Blume–Emery–Griffiths model on the kagome lattice, with J₁, K₁ and D

The infinite kagome lattice consists of the integer points (x, y) with x and y not both even, with metric R² = x² + xy + y². Each site has a spin S = 0 or ±1, and H = Σ J SᵢSⱼ + Σ K Sᵢ²Sⱼ² + Σ D Sᵢ², counting each pair once, with couplings labelled by symmetry class.

class | R² | example | pairs per site
1 | 1 | (1,0) to (0,1) | 2

Bound the ground-state energy per site, E₀, for (J₁, K₁, D) = (4, 1, 1), (−3, 2, 1), (−2, 2, 1) and (1, −1, 1).

With spatial averages Q = ⟨S²⟩, C = ⟨SᵢSⱼ⟩ and X = ⟨Sᵢ²Sⱼ²⟩, the energy per site is E = 2J₁C₁ + 2K₁X₁ + DQ. An inequality that holds in every state of a small cluster can be averaged over all the cluster's symmetry images. That makes it a linear constraint on these moments in any configuration, periodic or not. Below, a, b, c, … are the values on a cluster's sites, in order, and brackets give the classes of their pairs. Each step adds a constraint that the last optimum violates, and minimizes E again. The steps were picked from a wider search, with the final certificate known.

For (4, 1, 1), E = Q + 8C₁ + 2X₁. Term by term, E ≥ −8 at the moments (Q, C₁, X₁) = (0, −1, 0).
On the pair a (1,0), b (0,1) [in class 1], ab + a²b² ≥ 0 in all 3² states, so L₁ = C₁ + X₁ ≥ 0. It was −1 at the last optimum; now linear programming gives E ≥ −6 at (0, −1, 1).
On the sites of L₁, a² + b² − 2a²b² ≥ 0 in all 3² states, so L₂ = Q − X₁ ≥ 0. It was −1; now E ≥ −5 at (1, −1, 1).
On the equilateral triangle a (1,0), b (0,1), c (1,1) [all pairs in class 1], 2a² + 2b² + 2c² + 3ab + 3ac + 3bc − a²b² − a²c² − b²c² ≥ 0 in all 3³ states, so L₃ = 2Q + 3C₁ − X₁ ≥ 0. It was −2; now E ≥ −2 at (1, −1/2, 1/2).
On the sites of L₁, −a² − b² + a²b² ≥ −1 in all 3² states, so L₄ = 1 − 2Q + X₁ ≥ 0. It was −1/2; now E ≥ −4/3 at (2/3, −1/3, 1/3).
The certificate is E + 4/3 = (5/2)L₁ + (11/6)L₃ + (4/3)L₄, in which no term is negative. From above, a search of periodic cells suggests S = −1 at (0,1); S = +1 at (1,1); otherwise S = 0, with periods (2,0), (0,2) (3-site cell). Per cell SᵢSⱼ sums to −2 over 6 pairs, which matches the optimum, so E₀ = −4/3.
Relative to the ordering energy (a uniformly random configuration’s energy minus this one’s), 14/9 + 4/3 = 26/9, the gap went 231%, 162%, 127%, 23%, 0, and dropping one constraint reopens it to 29% (L₁), 127% (L₃) or 23% (L₄). For general couplings the multipliers are (4K₁ + D)/2 on L₁, (4J₁ − 4K₁ − D)/6 on L₃ and (2J₁ − 2K₁ − 2D)/3 on L₄. Varying D alone, the proof holds for −4 ≤ D ≤ 3. Below −4 the structure is beaten by S = −1 where y ≡ 0 mod 2; otherwise S = +1 (3-site cell), with moments (1, −1/3, 1). Above 3 it is beaten by S = 0 everywhere, with moments (0, 0, 0).

For (−3, 2, 1), E = Q − 6C₁ + 4X₁. With L₁ to L₄, E ≥ −6 at (0, 1, 0).
On the sites of L₁, the integer N = a−b has ⟨N⟩ = 0 and ⟨N²⟩ = 2Q − 2C₁, so N(N−1) ≥ 0 gives L₅ = Q − C₁ ≥ 0. It was −1; now E ≥ −5/2 at (1/2, 1/2, 0).
On the sites of L₁, −ab + a²b² ≥ 0 in all 3² states, so L₆ = −C₁ + X₁ ≥ 0. It was −1/2; now E ≥ −1 at (1, 1, 1).
The certificate is E + 1 = L₅ + 4L₆ + (1 − C₁). Take S = +1 everywhere. Per cell SᵢSⱼ sums to 6 over 6 pairs, which matches the optimum, so E₀ = −1.
Relative to the ordering energy, 22/9 + 1 = 31/9, the gap went 145%, 44%, 0, and dropping one constraint reopens it to 44% (L₆). Dropping just L₅ costs nothing. For general couplings the multipliers are D on L₅, 2K₁ on L₆ and −2J₁ − 2K₁ − D on (1 − C₁). Varying K₁ alone, the proof holds for 0 ≤ K₁ ≤ 5/2. Above 5/2 the structure is beaten by S = 0 everywhere, with moments (0, 0, 0).

For (−2, 2, 1), E = Q − 4C₁ + 4X₁. With L₁ to L₆, E ≥ 0 at (0, 0, 0).
The certificate is E = L₅ + 3L₆ + X₁. Take S = 0 everywhere. Per cell SᵢSⱼ sums to 0 over 6 pairs, which matches the optimum, so E₀ = 0.
Relative to the ordering energy, 22/9, dropping one constraint reopens the gap to 61% (L₆). Dropping just L₅ costs nothing. As C₁ = −L₆ + X₁, any configuration within ε of E₀ has −(1/3)ε ≤ C₁ ≤ ε.

For (1, −1, 1), E = Q + 2C₁ − 2X₁. With L₁ to L₆, E ≥ −5/3 at (1, −1/3, 1).
The certificate is E + 5/3 = (2/3)L₃ + (1/3)(1 − Q) + (4/3)(1 − X₁). Take S = −1 where y ≡ 0 mod 2; otherwise S = +1 (3-site cell). Per cell SᵢSⱼ sums to −2 over 6 pairs, which matches the optimum, so E₀ = −5/3.
Relative to the ordering energy, −2/9 + 5/3 = 13/9, dropping one constraint reopens the gap to 92% (L₃). In this structure (0,1) and its periodic copies can each change at no cost, and no two share a term, so the residual entropy is at least (1/3) ln 2 per site.

The searches whose results were kept took 0.2 s.